A Schur complement for the quantum Fredrickson–Andersen model on a hexagon

The bonds ⟨ij⟩ are 1–2, 1–6, 2–3, 3–4, 4–5, 5–6. Each site is 0 or 1 (excited, at energy δ), and at least one is excited. A site flips with amplitude −g times its number of excited neighbours. Enclose the lowest eigenvalue E₀ for
  (a) g = 1; δ = 12
  (b) g = 1; δ = 6

Bounds, including intermediate ones, are rounded outwards (lower ones down, upper ones up). Percentages come from the rounded numbers as printed.

(a) No off-diagonal element is positive, so by Perron–Frobenius some ground state is nonnegative and has every symmetry. Up to the site permutations (1 2 3 4 5 6) and (1 3)(4 6), the amplitudes (with their weights) are ψ₁ on 100000 (6), ψ₂ on 110000 (6), ψ₃ on 101000 (6), ψ₄ on 100100 (3), ψ₅ on 111000 (6), ψ₆ on 110100 (12), ψ₇ on 101010 (2), ψ₈ on 111100 (6), ψ₉ on 111010 (6), ψ₁₀ on 110110 (3), ψ₁₁ on 111110 (6), ψ₁₂ on 111111 (1). The weight w counts the configurations that share an amplitude. H is symmetric for the squared norm Σ wψ², and ⟨H⟩ = Σ wψ(Hψ)/Σ wψ². On the amplitudes, H acts as
  (Hψ)₁ = 12ψ₁ − 2ψ₂
  (Hψ)₂ = −2ψ₁ + 24ψ₂ − 2ψ₅
  (Hψ)₃ = 24ψ₃ − 2ψ₅ − 2ψ₆
  (Hψ)₄ = 24ψ₄ − 4ψ₆
  (Hψ)₅ = −2ψ₂ − 2ψ₃ + 36ψ₅ − 2ψ₈
  (Hψ)₆ = −ψ₃ − ψ₄ + 36ψ₆ − 2ψ₈ − ψ₉ − ψ₁₀
  (Hψ)₇ = 36ψ₇ − 6ψ₉
  (Hψ)₈ = −2ψ₅ − 4ψ₆ + 48ψ₈ − 2ψ₁₁
  (Hψ)₉ = −2ψ₆ − 2ψ₇ + 48ψ₉ − 4ψ₁₁
  (Hψ)₁₀ = −4ψ₆ + 48ψ₁₀ − 4ψ₁₁
  (Hψ)₁₁ = −2ψ₈ − 4ψ₉ − 2ψ₁₀ + 60ψ₁₁ − 2ψ₁₂
  (Hψ)₁₂ = −12ψ₁₁ + 72ψ₁₂

Single out ψ₁, which has the lowest diagonal entry. Call its index a, and write Hₐₖ for the coefficient of ψₖ in (Hψ)ₐ. The block Q of the other amplitudes has no positive off-diagonal element. So for any positive vector u, it exceeds the diagonal matrix of the ratios dₖ = (Qu)ₖ/uₖ by a sum of squares. Eliminating those amplitudes then proves H ≥ E, if E is below every dₖ and Σₖ HₐₖHₖₐ/(dₖ − E) ≤ Hₐₐ − E. With u = (1, …, 1) the ratios are 22, 20, 20, 30, 30, 30, 40, 40, 40, 50, 60, and E = 11.61 passes:
  4/(22 − 11.61) ≤ 0.3850 ≤ 12 − 11.61 = 0.39.

With u = (2, 1, 1, 1, 1, 1, 1, 1, 1, 1, 1) the ratios are 23, 20, 20, 28, 30, 30, 40, 40, 40, 50, 60, and E = 11.64 passes:
  4/(23 − 11.64) ≤ 0.3522 ≤ 12 − 11.64 = 0.36.

For an upper bound, ψ = (6, 1, 0, 0, 0, 0, 0, 0, 0, 0, 0, 0) has Hψ = (70, 12, 0, 0, −2, 0, 0, 0, 0, 0, 0, 0) and ⟨H⟩ = (2520 + 72)/(216 + 6) = 432/37 ≤ 11.6757. Second-order perturbation theory, Hₐₐ − Σₖ HₐₖHₖₐ/(Hₖₖ − Hₐₐ), gives 12 − 1/3 ≈ 11.667, within the bounds.

Hence 11.64 ≤ E₀ ≤ 11.6757, a gap of 11% of the trial energy's depth below the best unsymmetrized configuration (at 12). Numerically (uncertified) E₀ ≈ 11.6711, so the lower bound has 87% of the slack.

(b) Now
  (Hψ)₁ = 6ψ₁ − 2ψ₂
  (Hψ)₂ = −2ψ₁ + 12ψ₂ − 2ψ₅
  (Hψ)₃ = 12ψ₃ − 2ψ₅ − 2ψ₆
  (Hψ)₄ = 12ψ₄ − 4ψ₆
  (Hψ)₅ = −2ψ₂ − 2ψ₃ + 18ψ₅ − 2ψ₈
  (Hψ)₆ = −ψ₃ − ψ₄ + 18ψ₆ − 2ψ₈ − ψ₉ − ψ₁₀
  (Hψ)₇ = 18ψ₇ − 6ψ₉
  (Hψ)₈ = −2ψ₅ − 4ψ₆ + 24ψ₈ − 2ψ₁₁
  (Hψ)₉ = −2ψ₆ − 2ψ₇ + 24ψ₉ − 4ψ₁₁
  (Hψ)₁₀ = −4ψ₆ + 24ψ₁₀ − 4ψ₁₁
  (Hψ)₁₁ = −2ψ₈ − 4ψ₉ − 2ψ₁₀ + 30ψ₁₁ − 2ψ₁₂
  (Hψ)₁₂ = −12ψ₁₁ + 36ψ₁₂

Single out ψ₁. With u = (1, …, 1) the ratios are 10, 8, 8, 12, 12, 12, 16, 16, 16, 20, 24, and E = 5.17 passes:
  4/(10 − 5.17) ≤ 0.8282 ≤ 6 − 5.17 = 0.83.

With u = (3, 1, 1, 1, 1, 1, 1, 1, 1, 1, 1) the ratios are 34/3, 8, 8, 8, 12, 12, 16, 16, 16, 20, 24, and E = 5.33 passes:
  4/(34/3 − 5.33) ≤ 0.6663 ≤ 6 − 5.33 = 0.67.

For an upper bound, ψ = (19, 6, 0, 0, 1, 0, 0, 0, 0, 0, 0, 0) has Hψ = (102, 32, −2, 0, 6, 0, 0, −2, 0, 0, 0, 0) and ⟨H⟩ = (11628 + 1152 + 36)/(2166 + 216 + 6) = 1068/199 ≤ 5.3669. Second-order perturbation theory gives 6 − 2/3 ≈ 5.333, within the bounds.

Hence 5.33 ≤ E₀ ≤ 5.3669, a gap of 5.8% of the trial energy's depth below the best unsymmetrized configuration (at 6). Numerically E₀ ≈ 5.3646, so the lower bound has 94% of the slack.